Glauber dynamics of the Ising ferromagnet in a field on the diamond lattice

Every site of the diamond lattice (each site has 4 neighbours) has a spin + or −. A configuration's weight has a factor 3/2 per bond with equal spins and 2 per +. At rate 1 each site is redrawn given the rest. Bound the generator's least nonzero decay rate Δ, for all large periodic systems whose sides are multiples of 6 cells.

All bounds and ranges are rounded outwards (lower limits down, upper ones up). The percentage width comes from the printed bounds.

Dobrushin's bound. A one-site difference between two coupled copies heals at rate 1. It spreads to a neighbour no faster than its influence, the total variation by which it changes that neighbour's law. So Δ ≥ 1 − Σ influence. Throughout, outside neighbours are treated as independent, even if shared or adjacent, which only adds cases. A site's law, as one neighbour (the partner) changes, with one row for each value of its odds:
other neighbours | odds +:− without the partner | P(+) if the partner is +, − | influence
+++ | 27:4 | 81/89, 9/11 | 90/979
++− | 3:1 | 9/11, 2/3 | 5/33
+−− | 4:3 | 2/3, 8/17 | 10/51
−−− | 16:27 | 8/17, 32/113 | 360/1921
Here 1 − (4·10/51) gives Δ ≥ 11/51.

Pairs. Minus the generator is a sum H of projectors hₓ = 1 − (conditional average over site x), which commute unless adjacent, so H² ≥ H + Σ{h,h′} over bonds. Also {h,h′} ≥ −c(h + h′), with c the two sites' maximal correlation given the rest. The largest distinct values:
their odds without each other | joint weights | c²
4:3, 4:3 | [[16,8], [8,9]] | 80²/(24·17·24·17) = 100/2601
So the largest c equals the largest influence, and this gains nothing on Dobrushin.

The coefficient of h may depend on the other sites, which h leaves alone. An exact check shows {h,h′} + ah + a′h′ ≥ 0 with these a, listed by the site's odds without its partner, for partner +, −:
27:4 → 0.17, 0.02; 3:1 → 0.22, 0.06; 4:3 → 0.28, 0.12; 16:27 → 0.33, 0.17
Over its bonds, a site's a add up to 4·0.17 = 0.68 amid ++++; 0.02 + 3·0.22 = 0.68 amid +++−; 2·0.06 + 2·0.28 = 0.68 amid ++−−; 3·0.12 + 0.33 = 0.69 amid +−−−; 4·0.17 = 0.68 amid −−−−. The largest possible sum is 0.69, so Δ ≥ 0.31.

Clusters. A semidefinite program shares the products in H² among the bonds and the connected sets of k sites, so that each set's Σb{h,h′} + Σah is ≥ 0 for every boundary. Then Δ ≥ 1 − Σa, summed over the sets that contain a site.
k | shapes | boundary cases | Δ ≥ (each a constant) | Δ ≥ (each a depends on the neighbours) | unknowns in the latter | seconds
2 | 1 | 10 | 0.215 | 0.346 | 8 | 0.03
3 | 1 | 40 | 0.223 | 0.378 | 27 | 0.1
4 | 2 | 128 | 0.250 | 0.421 | 50 | 1
5 | 3 | 519 | 0.276 | 0.471 | 105 | 31
Without the positive products of non-neighbours, k = 5 gives 0.365.

Upper bound. Δ ≤ ⟨H²⟩/⟨H⟩ for any test function. Take Σεₓuₓ, with u = 1, −1 on +, − and ε of one sign. With dₓ = hₓuₓ, the ratio is 1 + 2Σ_bonds Re(ε*ε′)⟨dd′⟩/Σ_sites |ε|²⟨d²⟩. Each average lies between its extremes over all boundary conditions of a surrounding patch:
patch | ⟨d²⟩ | ⟨dd′⟩ | Δ ≤
8 sites (0.01 s) | 0.446 to 0.826 | −0.144 to −0.049 | 0.763
10 sites (0.01 s) | 0.452 to 0.801 | −0.14 to −0.05 | 0.751
14 sites (0.03 s) | 0.464 to 0.745 | −0.129 to −0.051 | 0.727
20 sites (1 s) | 0.476 to 0.67 | −0.111 to −0.053 | 0.684
Per cell, the last is 1 + (−8·0.053)/(2·0.67). So 0.471 ≤ Δ ≤ 0.684, a width of 31% of the upper bound.